Bounds on the spin states of ions of spin 1/2 and 3/2 joined by a ligand at 105°

The cluster has six orbitals and eight electrons, with model parameters in eV:
- ion A: orbital d₁ at ε = −6; U = 8
- ligand L: orbitals x and y at ε = −6; U = 4, J = 1.2
- ion B: orbitals d₁, d₂ and d₃ at ε = −18; U = 8, J = 1
Each atom has Σ εᵢnᵢ + U Σ nᵢ↑nᵢ↓, plus Kanamori's (U − 5J/2)nᵢnⱼ − 2J Sᵢ·Sⱼ + J(c†ᵢ↑c†ᵢ↓cⱼ↓cⱼ↑ + h.c.) for each pair of its orbitals. The hopping −t Σσ (c†ᵢσ cⱼσ + h.c.) has t = 0.95 for A(d₁)–L(x); t = −0.95 for B(d₁)–L(x); t = 0.73 for A(d₁)–L(y) and B(d₁)–L(y).

E(S) is this finite model's lowest energy with total spin S, measured from −57 eV, the rounded minimum without hopping. Which spin is lowest, and how much of the Hilbert space does a proof need?

Bounds are rounded outwards (lower ones down, upper ones up, after a tiny safety margin that can shift even round values). Differences and percentages come from the printed numbers.

Write n(s) for an atom with n electrons and spin s. The atomic multiplets used below are
- A: 0(0) at 0; 1(1/2) at −6; 2(0) at −4
- L: 2(1) at −11.6; 2(0) at −9.2 and −6.8; 3(1/2) at −12; 4(0) at −12
- B: 2(1) at −31; 3(3/2) at −39; 3(1/2) at −36; 4(1) at −37; 4(0) at −35

Sort the states of spin S into classes by the multiplet on each atom. If a state's parts have lengths xₖ, then ⟨H⟩ ≥ Σ fₖxₖ² − 2Σ τₖₗxₖxₗ, where fₖ is class k's atomic energy and τₖₗ, for l < k, is the norm of the hopping between two classes. So this comparison matrix's lowest eigenvalue bounds E(S) from below. H also conserves the parity of the electron count in each of {A(d₁), L(x), L(y), B(d₁)}, B(d₂) and B(d₃), so each parity sector can have its own matrix, and E(S) is at least the least of their bounds. Numerically a lowest state lies in (even, odd, odd) for S = 1 and 2. There the matrix has 12 classes for S = 1 and four classes for S = 2.

class | A L B | f | τ to earlier rows, S = 1 | τ to earlier rows, S = 2 | x² at the bound, S = 2 | true weight
1 | 1(1/2) 4(0) 3(3/2) | 0 | – | – | 0.681 | 0.684
2 | 1(1/2) 3(1/2) 4(1) | 2 | 1.20 to 1 | 1.20 to 1 | 0.146 | 0.145
3 | 2(0) 3(1/2) 3(3/2) | 2 | 1.20 to 1 | 1.20 to 1 | 0.146 | 0.145
4 | 1(1/2) 4(0) 3(1/2) | 3 | 1.20 to 2 | no such state | – | –
5 | 1(1/2) 3(1/2) 4(0) | 4 | 1.20 to 4 | no such state | – | –
6 | 2(0) 2(1) 4(1) | 4.4 | 1.20 to 2, 0.692 to 3 | 1.20 to 2, 1.20 to 3 | 0.027 | 0.026
7 | 2(0) 3(1/2) 3(1/2) | 5 | 1.20 to 4, 0.978 to 6 | no such state | – | –
8 | 2(0) 2(1) 4(0) | 6.4 | 1.20 to 5, 1.20 to 7 | no such state | – | –
9 | 2(0) 2(0) 4(1) | 6.8 | 1.20 to 2, 0.978 to 3, 0.692 to 7 | no such state | – | –
10 | 0(0) 4(0) 4(1) | 8 | 1.69 to 2 | no such state | – | –
11 | 2(0) 2(0) 4(1) | 9.2 | 1.20 to 2, 0.978 to 3, 0.692 to 7 | no such state | – | –
12 | 2(0) 4(0) 2(1) | 10 | 1.38 to 3, 0.978 to 7 | no such state | – | –

With their entries unrounded, the matrices' lowest eigenvalues are at least −1.4199 and −1.1093. Next, keep all states below a cut in f. Alone they give an upper bound. Keeping their coupling to the rest, whose own block is replaced by floors from its comparison matrix, gives a lower bound. For S = 2 the cuts keep 1, 9, 12, 15 and 15 of 15 states. The last row is a verified diagonalization, and the others took 0.2 s in all.

method | E(1) | E(2)
classes by charge alone | ≥ −1.797 | ≥ −1.130
classes by multiplet | ≥ −1.622 | ≥ −1.130
classes by multiplet and parity | ≥ −1.420 | ≥ −1.110
cut at 1 eV | [−1.420, 0.001] | [−1.110, 0.001]
cut at 3 eV | [−1.328, −0.967] | [−1.101, −0.967]
cut at 6 eV | [−1.085, −1.014] | [−1.101, −1.100]
cut at 10 eV | [−1.085, −1.082] | [−1.101, −1.100]
cut at 16 eV | [−1.085, −1.084] | [−1.101, −1.100]
all states | [−1.0844, −1.0843] | [−1.1008, −1.1007]

For S = 2 the multiplet bound in the sector shown misses the last row's upper end by 0.0086 eV, or 0.78% of |E(2)|, which measures the gain from hopping. Making the true state's couplings between classes all negative changes nothing, so the slack comes from its parts not attaining the norms and floors. The ground state is a quintet, as the same diagonalization puts the spins not shown at or above 0.43 eV, and the triplet is 16.3 to 16.5 meV higher. Given its upper bound, the rows down to the cut at 6 eV already exclude the other spin shown. Comparing the bounds by multiplet and parity with each other would wrongly favour S = 1.

With every hopping scaled, the bound by multiplet and parity and a numerical eigenvector give these brackets.

factor | E(1) | E(2) | width/|E(2)|
0.25 | [−0.0900, −0.0872] | [−0.08763, −0.08751] | 0.14%
0.5 | [−0.362, −0.325] | [−0.3296, −0.3283] | 0.40%
1.5 | [−2.953, −2.039] | [−2.089, −2.069] | 0.97%
2 | [−4.708, −3.093] | [−3.157, −3.126] | 0.99%